When does the tail 1/r³ + 1/r⁶ outside a hard core first bind in two dimensions, |m| = 1? Pointwise and averaged bounds

Take H = −∇² − g v(r) (ħ = 1, mass ½) in the continuum in two dimensions, with v(r) = 1/r³ + 1/r⁶ outside a hard core at r = 1, where the wavefunction vanishes. Bound states with |m| = 1 appear at g = g₁, g₂, …. Write the radial function at zero energy as f/r, and bound g₁ by iterating from f₀ = 1. Compare the start 1 − 1/r², and the case of |m| = 2.

Bounds are rounded outwards (lower ones down, upper ones up), and Temple's parameter ρ is rounded down. Errors and gaps come from the printed numbers.

Let h = Gf be the bounded solution of −h″ + h′/r = v f with h(1) = 0. G has a positive kernel and eigenvalues 1/gⱼ, so g₁ lies between the extremes of f/Gf for any positive f (Collatz–Wielandt). Put fₙ₊₁ = Gfₙ.

v f₀ = 1/r³ + 1/r⁶
f₁ = 3/8 − 1/(3r) − 1/(24r⁴)
f₀/f₁ has its minimum 1/(3/8) = 8/3 ≈ 2.6667 at r = ∞, and diverges at r = 1. Indeed f₀ − (8/3)f₁ = z(8 + z³)/9 ≥ 0, with z = 1/r.
v f₁ = 3/(8r³) − 1/(3r⁴) + 3/(8r⁶) − 3/(8r⁷) − 1/(24r¹⁰)
f₂ = 393/4480 − 1/(8r) + 1/(24r²) − 1/(64r⁴) + 3/(280r⁵) + 1/(1920r⁸)
f₁/f₂ has its minimum (3/8)/(393/4480) = 560/131 ≈ 4.2748 at r = ∞, and has its maximum, from the slopes, (1/2)/(13/280) = 140/13 ≈ 10.769 at r = 1. Indeed f₁ − (560/131)f₂ = z(1 − z)(632 + 72z + 72z² + 151z³ + 7z⁴ + 7z⁵ + 7z⁶)/3144 ≥ 0, with z = 1/r.
v f₂ = 393/(4480r³) − 1/(8r⁴) + 1/(24r⁵) + 393/(4480r⁶) − 9/(64r⁷) + 11/(210r⁸) − 1/(64r¹⁰) + 151/(13440r¹¹) + 1/(1920r¹⁴)
f₃ = 181421/10644480 − 131/(4480r) + 1/(64r²) − 1/(360r³) − 131/(35840r⁴) + 9/(2240r⁵) − 11/(10080r⁶) + 1/(5120r⁸) − 151/(1330560r⁹) − 1/(322560r¹²)
f₂/f₃ has its minimum (393/4480)/(181421/10644480) = 933768/181421 ≈ 5.1470 at r = ∞, and has its maximum, from the slopes, (13/280)/(17/2464) = 572/85 ≈ 6.7294 at r = 1. Then f₄ is found in the same way, but not written out.

G is symmetric, so aᵢ₊ⱼ = ∫₁^∞ v fᵢ fⱼ dr/r depends only on i + j, and each aₖ/aₖ₊₁ is a Rayleigh quotient above g₁.
a₀ = 1/3 + 1/6 = 1/2 = 0.5
a₁ = 1/8 − 1/12 + 1/16 − 3/56 − 1/240 = 13/280 ≈ 0.04642857, a₀/a₁ = 140/13 ≈ 10.76923
a₂ = 17/2464 ≈ 0.006899351, a₁/a₂ = 572/85 ≈ 6.729412
a₃ = 78427/69854400 ≈ 0.001122721, a₂/a₃ = 481950/78427 ≈ 6.145205
a₄ ≈ 0.00018762202, a₃/a₄ ≈ 5.983951

Temple's inequality needs a number ρ ≤ g₂. Here Tr G = ∫₁^∞ r v (1 − 1/r²) dr/2 = 3/8 = 0.375, so g₁ ≤ a₁/a₂ ≤ 6.73 gives g₂ ≥ 1/(3/8 − 1/6.73) ≥ 4.41, which is no use, being below g₁. Likewise Tr G² = 39/1120 ≈ 0.034821 gives g₂ ≥ 8.85. With ρ = 8.85, g₁ ≥ (ρaₖ₊₁ − aₖ)/(ρaₖ₊₂ − aₖ₊₁) if the numerator is positive, and k = 2 gives about 0.00303673/0.000537734. The row for fₙ gives the extremes of fₙ₋₁/fₙ, and then Temple's lower and Rayleigh's upper bound from the unrounded moments up to a₂ₙ, each pair with its relative gap.

iterate | least ratio | greatest | gap/g₁ | Temple | Rayleigh | gap/g₁
f₁ | 2.66 | none | open | none | 6.73 | open
f₂ | 4.27 | 10.77 | 110% | 5.64 | 5.984 | 5.8%
f₃ | 5.14 | 6.73 | 27% | 5.874 | 5.913 | 0.66%
f₄ | 5.57 | 6.15 | 9.8% | 5.8978 | 5.9029 | 0.086%

A validated node count gives 5.90137 < g₁ < 5.90138, and g₂ ≈ 15.67. Measured from the middle of that interval, the last step divided the least ratio's error by 2.3 and Rayleigh's by 7.6. Knowing g₂ ≥ 15.6 would raise Temple's bound at f₂ to 5.883, and cut its error from 4.4% to 0.31%.

Starting instead from f₀ = 1 − 1/r²:
v f₀ = 1/r³ − 1/r⁵ + 1/r⁶ − 1/r⁸
f₁ = 23/80 − 1/(3r) + 1/(15r³) − 1/(24r⁴) + 1/(48r⁶)
f₀/f₁ has its minimum 1/(23/80) = 80/23 ≈ 3.4783 at r = ∞, and has its maximum, from the slopes, 2/(7/40) = 80/7 ≈ 11.429 at r = 1. Indeed f₀ − (80/23)f₁ = z(1 − z)(80 + 11z − 5z² + 5z³ + 5z⁴)/69 ≥ 0, with z = 1/r.
v f₁ = 23/(80r³) − 1/(3r⁴) + 17/(48r⁶) − 3/(8r⁷) + 7/(80r⁹) − 1/(24r¹⁰) + 1/(48r¹²)
f₂ = 2389/40320 − 23/(240r) + 1/(24r²) − 17/(1152r⁴) + 3/(280r⁵) − 1/(720r⁷) + 1/(1920r⁸) − 1/(5760r¹⁰)
f₁/f₂ has its minimum (23/80)/(2389/40320) = 11592/2389 ≈ 4.8522 at r = ∞, and has its maximum, from the slopes, (7/40)/(509/20160) = 3528/509 ≈ 6.9312 at r = 1. Indeed f₁ − (11592/2389)f₂ = z(1 − z)(75496 − 40424z − 2200z² + 14965z³ − 14843z⁴ − 2898z⁵ + 966z⁶ − 483z⁷ − 483z⁸)/573360 ≥ 0, with z = 1/r.
a₀ = 1/3 − 2/5 + 1/6 + 1/7 − 1/4 + 1/10 = 13/140 ≈ 0.09285714
a₁ = 32663/2217600 ≈ 0.01472899, a₀/a₁ = 205920/32663 ≈ 6.304381
a₂ = 1686791/691891200 ≈ 0.002437943, a₁/a₂ = 10190856/1686791 ≈ 6.041564
So a₁/a₂ gives g₁ ≤ 6.05, an error of 2.5% instead of 14%, and f₁/f₂ lies between 4.85 and 6.94, a gap of 35% instead of 110%.

For |m| = 2, the radial function is f/r², −h″ + 3h′/r = v f with h(1) = 0, and aᵢ₊ⱼ = ∫₁^∞ v fᵢ fⱼ dr/r³. From f₀ = 1:
v f₀ = 1/r³ + 1/r⁶
f₁ = 37/160 − 1/(5r) − 1/(32r⁴)
f₀/f₁ has its minimum 1/(37/160) = 160/37 ≈ 4.3243 at r = ∞, and diverges at r = 1. Indeed f₀ − (160/37)f₁ = z(32 + 5z³)/37 ≥ 0, with z = 1/r.
v f₁ = 37/(160r³) − 1/(5r⁴) + 37/(160r⁶) − 37/(160r⁷) − 1/(32r¹⁰)
f₂ = 3611/115200 − 37/(800r) + 1/(60r²) − 37/(5120r⁴) + 37/(7200r⁵) + 1/(3072r⁸)
f₁/f₂ has its minimum (37/160)/(3611/115200) = 26640/3611 ≈ 7.3775 at r = ∞, and has its maximum, from the slopes, (13/40)/(779/57600) = 18720/779 ≈ 24.031 at r = 1. Indeed f₁ − (26640/3611)f₂ = z(1 − z)(163168 + 21088z + 21088z² + 46583z³ + 2775z⁴ + 2775z⁵ + 2775z⁶)/1155520 ≥ 0, with z = 1/r.
a₀ = 1/5 + 1/8 = 13/40 = 0.325
a₁ = 37/800 − 1/30 + 37/1280 − 37/1440 − 1/384 = 779/57600 ≈ 0.01352431, a₀/a₁ = 18720/779 ≈ 24.03081
a₂ ≈ 0.0009370880, a₁/a₂ = 22684480/1571789 ≈ 14.43227
a₃ ≈ 0.00007255205, a₂/a₃ ≈ 12.91608
a₄ ≈ 5.830555×10⁻⁶, a₃/a₄ ≈ 12.44342
Tr G³ ≈ 0.00062945 and g₁ ≤ a₁/a₂ ≤ 14.44 allow ρ = 14.9. Temple's quotient at f₂ is about 0.000143938/0.0000143232, so the moments give 10.0 ≤ g₁ ≤ 12.45, while f₁/f₂ lies between 7.3 and 24.1. These gaps are 20% and 138% of the node count's g₁ ≈ 12.13.